4 to 43 fermions held together by a Yukawa potential

N identical fermions move in the three-dimensional continuum at zero total momentum, with H = Σpᵢ²/2m + Σv(rᵢⱼ) over all pairs and v(r) = −exp(−0.2r)/r. Units are ħ = m = 1. They have three spin states. Bound the bottom E of the spectrum when these hold 2 + 1 + 1, 4 + 2 + 1, 7 + 2 + 1 or 20 + 17 + 6 particles.

Bounds are rounded outwards (lower ones down, upper ones up), with each boson energy in the summary rounded up. Gaps come from the printed numbers.

Pairs. At zero total momentum H is the sum over pairs of ap² + v with a = 2/N (Hall–Post), so an even pair is above that operator's lowest even level, and an odd pair above its lowest odd one (0 if there is none). Even pairs outnumber odd ones by at most Σ(column − row) over the Young diagram whose columns are the spin populations.
Stars. H is also half the sum, over each choice of a central particle, of the others moving independently around it in ap² + v with a = 1/(N − 1) (Lévy-Leblond). They must fill its levels by Pauli's rule. Let Fₙ be the sum of the lowest n states; labels such as 1p count the levels within a partial wave. A spin state with n particles then contributes [(N − n)Fₙ + nFₙ₋₁]/2.
Upper bounds come from determinants of oscillator orbitals, the lowest being exp(−r²/2s), filled in the order x, y, z, xx, xy, xz, yy, …. With Q quanta, their internal kinetic energy is (Q + (3/2)(N − 1))/2s, and their potential energy is a sum of Talmi integrals Iₖ, the means of v in the densities r²ᵏ exp(−r²/2s). As v is concave in r², any tangent α + λr² lies above it, and that solvable problem bounds E from the same side (envelope theory).

N = 2 + 1 + 1. At a = 1/2 the even and odd levels are at least −0.3269 and −0.0042. The diagram gives 2, so at least 2 of the 6 pairs are odd, and E ≥ 4 × (−0.3269) + 2 × (−0.0042) ≥ −1.316. At a = 1/3 the lowest states are at or above −0.5685 (1s) and −0.0509 (2s), so E ≥ F₂ + 4 F₁ = 1 × (−0.6194) + 4 × (−0.5685) ≥ −2.894. The determinant has Q = 1 and ⟨H⟩ = 2.75/s + 4I₀ + 2I₁. At s = 1.92, I₀, I₁, … ≈ −0.413367, −0.232008, so ⟨H⟩ ≈ 1.432 − 2.117 and E ≤ −0.685. The tangent at r = 4.25 has α ≈ −0.1936 and λ ≈ 0.005150, so E ≤ 6α + 5.5√(8λ) ≤ −0.045.

N = 4 + 2 + 1. At a = 2/7 the even and odd levels are at least −0.6911 and −0.0673. The diagram gives −3, so at least 12 of the 21 pairs are odd, and E ≥ 9 × (−0.6911) + 12 × (−0.0673) ≥ −7.03. At a = 1/6 the lowest states are at or above −1.3096 (1s), −0.2101 (2s) and −0.2050 (1p ×3), so E ≥ 1.5 F₄ + 2 F₃ + 2.5 F₂ + 4 F₁ = 1.5 × (−1.9297) + 2 × (−1.7247) + 2.5 × (−1.5197) + 4 × (−1.3096) ≥ −15.39. The determinant has Q = 4 and ⟨H⟩ = 6.5/s + (33/4)I₀ + (23/2)I₁ + (5/4)I₂. At s = 1.07, I₀, I₁, … ≈ −0.60051, −0.35196, −0.25555, so ⟨H⟩ ≈ 6.075 − 9.321 and E ≤ −3.24. The tangent at r = 3.07 has α ≈ −0.3185 and λ ≈ 0.01509, so E ≤ 21α + 13√(14λ) ≤ −0.71.

N = 7 + 2 + 1. At a = 1/5 the even and odd levels are at least −1.062 and −0.148. The diagram gives −18, so on average at least 31.5 of the 45 pairs are odd, and E ≥ 13.5 × (−1.062) + 31.5 × (−0.148) ≥ −19.00. At a = 1/9 the lowest states are at or above −2.057 (1s), −0.387 (2s), −0.384 (1p ×3), −0.100 (3s) and −0.097 (2p ×3), so E ≥ 1.5 F₇ + 3.5 F₆ + 4 F₂ + 5.5 F₁ = 1.5 × (−3.793) + 3.5 × (−3.696) + 4 × (−2.444) + 5.5 × (−2.057) ≥ −39.72. The determinant has Q = 10 and ⟨H⟩ = 11.75/s + (179/16)I₀ + (455/16)I₁ − (87/16)I₂ + (173/16)I₃. At s = 0.93, I₀, I₁, … ≈ −0.6548, −0.3871, −0.2829, −0.2249, so ⟨H⟩ ≈ 12.634 − 19.227 and E ≤ −6.59. The tangent at r = 3.14 has α ≈ −0.3083 and λ ≈ 0.01403, so E ≤ 45α + 23.5√(20λ) ≤ −1.42.

N = 20 + 17 + 6. At a = 2/43 the even and odd levels are at least −5.178 and −1.153. The diagram gives −312, so on average at least 607.5 of the 903 pairs are odd, and E ≥ 295.5 × (−5.178) + 607.5 × (−1.153) ≥ −2231. At a = 1/42 the lowest states are at or above −10.302 (1s), −2.431 (2s), −2.430 (1p ×3), −0.979 (3s, 2p ×3), −0.977 (1d ×5), −0.478 (4s), −0.477 (3p ×3) and −0.475 (2d ×5), so E ≥ 11.5 F₂₀ + 10 F₁₉ + 13 F₁₇ + 8.5 F₁₆ + 18.5 F₆ + 3 F₅ = 11.5 × (−31.683) + 10 × (−31.208) + 13 × (−30.256) + 8.5 × (−29.779) + 18.5 × (−21.002) + 3 × (−20.023) ≥ −1772. The determinant has Q = 88 and ⟨H⟩ = 75.5/s + ⟨V⟩. At s = 0.12, ⟨H⟩ ≈ 629.2 − 1105.0 and E ≤ −475. The tangent at r = 1.23 has α ≈ −1.032 and λ ≈ 0.2618, so E ≤ 903α + 151√(86λ) ≤ −215.

Summary. The first bound puts every pair in the even level. The gap is between the best lower bound and the upper one, relative to the size of the lower bound.
N | no Pauli rule | parity | stars | upper bound | gap
2 + 1 + 1 | −1.962 | −1.316 | −2.894 | −0.685 | 48% (parity)
4 + 2 + 1 | −14.52 | −7.03 | −15.39 | −3.24 | 54% (parity)
7 + 2 + 1 | −47.79 | −19.00 | −39.72 | −6.59 | 65% (parity)
20 + 17 + 6 | −4676 | −2231 | −1772 | −475 | 73% (stars)
Subtracting the energy of a Gaussian state of as many bosons proves that antisymmetry costs at least −1.316 + 1.509 = 0.193 for N = 4, −7.03 + 11.73 = 4.70 for N = 7, −19.00 + 39.26 = 20.26 for N = 10 and −1772 + 3941 = 2169 for N = 43.